O(6) quantum rotors on the breathing pyrochlore lattice

Each site of the infinite breathing pyrochlore lattice (up and down tetrahedra share corners) has a unit vector n with 6 components, whose squared angular momentum L² has levels l(l + 4). A site has 3 up bonds and 3 down bonds.
H = ½ Σ L_i² − 4 Σ_up n_i·n_j − Σ_down n_i·n_j.
Bound the ground-state energy per site, e.

Bounds are rounded outwards (lower ones down, upper ones up). Gaps come from the printed bounds.

Write the coupling as −(15/2)n·γn, where the matrix γ has 4/15 on up bonds and 1/15 on down bonds. Then −1 ≤ γ ≤ 1, and dropping L² gives e ≥ −15/2. Next give each bond the share |γ_ij| of its ends' kinetic energy. Its ground state is rotation invariant, and there it is |γ_ij| times the pendulum L² − 15 cos θ, with cos θ = n_i·n_j, which is tridiagonal on the zonal harmonics C_l, since cos θ C_l = ((l + 4)C_(l+1) + l C_(l−1))/(2l + 4). Its off-diagonal entries are negative, so putting any positive numbers in place of the C_l bounds it by the least ratio of a row's value to its C_l. Successive ratios C_l/C_(l−1) = 0.35, 0.248, 0.186, 0.184, 1, 1, … give at least −5.25. The shares add up to ½ per site, so e ≥ −2.625.

Completing a square gives L_i² ≥ div F_i − F_i² for any tangent field F_i. For a matrix B = b(γ), let F_i be the part of (Bn)_i tangent to the sphere, and s = n_i·(Bn)_i. Then L_i² ≥ 5(B_ii − s) + s² − (Bn)_i², and s² − 5s ≥ −25/4. What is left of H is a quadratic form in unit vectors, which its extreme eigenvalue bounds, so
e ≥ (5/2) tr b − 25/8 − ½ max(b² + 15γ),
with the trace taken per site and the maximum over −1 ≤ γ ≤ 1. Closed walks, with steps u = 4/15 and v = 1/15, give tr γ² = 3u² + 3v² = 17/75, tr γ³ = 6u³ + 6v³ = 26/225, tr γ⁴ = 21u⁴ + 36u²v² + 21v⁴ ≈ 0.118, tr γ⁵ = 60u⁵ + 90u³v² + 90u²v³ + 60v⁵ = 916/10125 and tr γ⁶ = 183u⁶ + 459u⁴v² + 228u³v³ + 459u²v⁴ + 183v⁶ ≈ 0.0781, while tr γ = 0.
b = 3.64 − 2.06γ has tr b = 3.64 and b² + 15γ = 13.2496 + 0.0032γ + 4.2436γ² ≤ 17.497, so e ≥ −2.774.
b = 3.94 − 2.14γ − 0.93γ² has tr b = 3.7292 and b² + 15γ = 15.5236 − 1.8632γ − 2.7488γ² + 3.9804γ³ + 0.8649γ⁴ ≤ 15.761, so e ≥ −1.683.
b = 3.95 − 1.98γ − 0.78γ² − 0.38γ³ has tr b ≈ 3.72929 and b² + 15γ = 15.6025 − 0.642γ − 2.2416γ² + 0.0868γ³ + 2.1132γ⁴ + 0.5928γ⁵ + 0.1444γ⁶ ≤ 15.657, so e ≥ −1.631.
The spherical model's b = √(15 − 15γ) has tr b ≥ 3.6853 by Gauss quadrature, so e ≥ −1.412, which is the spin-wave energy less 25/8.

From above, independent rotors with |ψ|² = exp(κ cos θ) have ⟨cos θ⟩ = m(κ) = I₃(κ)/I₂(κ) and energy (5/8)κm − (15/2)m². At κ = 4.9, m = 0.5839 and e ≤ −0.768. The bound from a Jastrow state, |ψ|² = exp(−0.29 × potential energy), is only −0.592. Let |ψ|² be the distribution of the directions of Gaussian vectors, each component with covariance R = (15 + 0.45 − 15γ)^(−1/2), plus 0.032 in every entry. Their correlation ρ ≥ 0.34141 and 0.15464 across bonds gives ⟨n_i·n_j⟩ = (75π/256)ρ ₂F₁(½, ½; 4; ρ²) ≥ 0.31658 and 0.14254. The kinetic energy is ⅛ of the Fisher information under rotations, which forgetting the lengths can't raise. So it is at most (15/4)(R_ii (R⁻¹)_ii − 1) ≤ 1.1324, and e ≤ 1.1324 − 6 × 0.31658 − 3/2 × 0.14254 ≤ −0.980.

The table collects the lower bounds, by the degree of b. Gaps to −0.980 are relative to the best trial state's |e|, 0.980.
method | e ≥ | gap | seconds
single bonds | −2.625 | 168% | –
degree 1 | −2.774 | 183% | 0.005
degree 2 | −1.683 | 72% | 0.009
degree 3 | −1.631 | 66% | 0.01
degree 5 | −1.463 | 49% | 0.03
degree 8 | −1.423 | 45% | 0.1
square root | −1.412 | 44% | 0.1
So −1.412 ≤ e ≤ −0.980. Second-order perturbation theory gives −(3/2 × 16 + 3/2 × 1)/30 ≈ −0.850, above a trial state. Spin waves give −15/2 + 5/2 × 3.685 ≈ 1.71, above a trial state.

With the coupling scaled, and the better lower bound's gap relative to the size of the upper bound:
factor | e ≥ (bonds) | e ≥ (square root) | e ≤ | state | gap
1/8 | −0.0581 | −0.0172 | −0.0131 | Jastrow | 31%
1/4 | −0.2252 | −0.0739 | −0.0508 | Jastrow | 45%
1/2 | −0.818 | −0.328 | −0.222 | Gaussian | 48%
2 | −7.32 | −5.10 | −4.19 | product | 22%
4 | −18.33 | −14.70 | −13.49 | product | 9.0%
16 | −94.71 | −86.28 | −84.10 | product | 2.6%